Is there a gap in a chain of 4 species with biased exchange?

Each site of an infinite chain has the states |0⟩, |1⟩, |2⟩, |3⟩, and H = Σhᵢ, where hᵢ acts on 2 consecutive sites as 3P₁ + P₂ + P₃ + 2P₄ + (1/4)P₅, with orthogonal projectors on
P₁: |01⟩ − 4|10⟩
P₂: |03⟩ − 3|30⟩
P₃: |13⟩ − 4|31⟩
P₄: |23⟩ − 3|32⟩
P₅: the span of |11⟩, |22⟩, |33⟩
Bound Δ, the infimum of the positive spectrum over all finite defects and domain walls between zero-energy states.

All bounds are rounded outwards (lower ones down, upper ones up). The percentage width comes from the printed bounds, as does the percentage after “at least”, which is rounded down.

The moves conserve the counts N(1), N(2) and N(3). Up to period 3, the repeating patterns on which no term acts are 0, 02, 12 and 002.

Upper bounds. H maps a finite defect in such patterns only to other shapes and positions of it, and any positive level among these is at least Δ (z is the Bloch phase per step, tried at ±1). A search of hundreds of defects for low levels gave these examples:
- …000 3 000… only hops, in steps of 1. On it 10H = 10 − 3z − 3z⁻¹. At z = 1 this is 2/5.
- …000 20112 000…, …000 21012 000… and …000 21102 000… form a closed class, which stays in place. On it 68H = [[29,−48,0], [−48,204,−48], [0,−48,209]]. Here the lowest level is at most 0.2342, a root of 4624x³ − 30056x² + 50005x − 10119.
- …000 200112 000…, …000 201012 000…, …000 210012 000…, …000 201102 000…, …000 210102 000… and …000 211002 000… form a closed class, which stays in place. On it 68H = [[29,−48,0,0,0,0], [−48,216,−48,−48,0,0], [0,−48,204,0,−48,0], [0,−48,0,221,−48,0], [0,0,−48,−48,396,−48], [0,0,0,0,−48,209]]. Here the lowest level is at most 0.23296.

On 3 sites, h₁+h₂ splits the strings on which it acts into connected classes. Those with the lowest nonzero levels are:
003 030 300: [[1,−3,0], [−3,10,−3], [0,−3,9]]/10, eigenvalues 0, 7/10, 13/10
011 101 110: [[29,−48,0], [−48,204,−48], [0,−48,209]]/68, characteristic polynomial 4624x³ − 30056x² + 50005x − 10119, eigenvalues 0.234, 2.45, 3.82
013 031 103 130 301 310: [[40,−40,−120,0,0,0], [−40,177,0,0,−51,0], [−120,0,497,−51,0,0], [0,0,−51,163,0,−40], [0,−51,0,0,183,−120], [0,0,0,−40,−120,640]]/170, eigenvalues 0, 0.697, 0.904, 1.30, 3.14, …
022 (and 5 more with this spectrum): 1/4
033 303 330: [[7,−6,0], [−6,20,−6], [0,−6,23]]/20, characteristic polynomial 400x³ − 1000x² + 689x − 107, eigenvalues 0.219, 0.863, 1.42
111 (and 2 more with this spectrum): 1/2
113 131 311 (and 1 more with this spectrum): [[21,−16,0], [−16,68,−16], [0,−16,81]]/68, characteristic polynomial 4624x³ − 11560x² + 8125x − 1317, eigenvalues 0.231, 0.902, 1.37
223 232 322 (and 1 more with this spectrum): [[9,−12,0], [−12,40,−12], [0,−12,41]]/20, characteristic polynomial 400x³ − 1800x² + 2081x − 378, eigenvalues 0.222, 1.57, 2.71

A short certificate, checked exactly, is M = {h₁,h₂} + ΣᵢΣ_P aᵢ(P) g(P) Pᵢ ≥ 0, where h = Σg(P) P:
projector | g | a₁, a₂ | g − Σa
P₁ | 3 | 1.8, 1.07 | 0.13
P₂ | 1 | 0.6, 0.27 | 0.13
P₃ | 1 | 0.4, 0.47 | 0.13
P₄ | 2 | 1, 0.87 | 0.13
P₅ | 1/4 | 0.06, 0.06 | 0.13
The anticommutators have total weight 1 at distance 1, as in H², and farther terms commute and have products ≥ 0. So the translates of M add up to at most H² − 0.13H, and Δ ≥ 0.13.

Lower bounds. Let εₘ be the least nonzero level of m consecutive terms with open ends. Terms more than 1 apart commute, so their products are ≥ 0, and ‖h‖ ≤ 3. Squaring the block and adding its translates, as Knabe did, then gives Δ ≥ (mεₘ − 3)/(m − 1), which no length below makes positive. More flexibly, a semidefinite program makes Σᵢⱼhᵢhⱼ/(m − |i − j|) − γΣhᵢ/m + Y⊗1 − 1⊗Y ≥ 0 on the block, where Y acts on the excited states of m − 1 terms, within each class of strings that they connect. Over all translates Y cancels and only distant products are missing, so H² ≥ γH and Δ ≥ γ.
m | largest matrix | εₘ ≥ | in the class of | unknowns in Y | γ | seconds
2 | 6 | 0.2185 | 033 | 7 | 0.212 | 0.08
3 | 12 | 0.2129 | 0033 | 80 | 0.2308 | 0.3
4 | 30 | 0.2118 | 00033 | 681 | 0.23264 | 1
5 | 90 | 0.2116 | 000033 | – | not run | 0.5
6 | 210 | 0.2115 | 0000033 | – | not run | 2

What mattered at m = 4. Each version of that inequality is limited by a worst block state (uncertified), whose products at distance 0, 1, … add up to about the best γ, in units of its energy. With Y = 0 it has 1, 5, 14, 80% of its energy on successive terms, whereas Y forces equal shares.
version | % of its energy in the leading parts of h | products by distance | γ
Y = 0 | P₅: 83, P₂: 17 | 0.380, −0.208, ≈0, ≈0 | 0.172
no products beyond distance 1 | P₅: 99, P₁: 1, the rest: <1 | 0.270, −0.037 | 0.23262
full | P₅: 99, P₁: 1, the rest: <1 | 0.270, −0.037, ≈0, ≈0 | 0.23264

So 0.23264 ≤ Δ ≤ 0.23296, a width of 0.14% of the upper bound. The level ε₆ ≤ 0.2116, with ≈0, <1, <1, 1, 8, 91% of its energy on successive terms, lies at least 9.0% below Δ: the ends put it inside the bulk gap.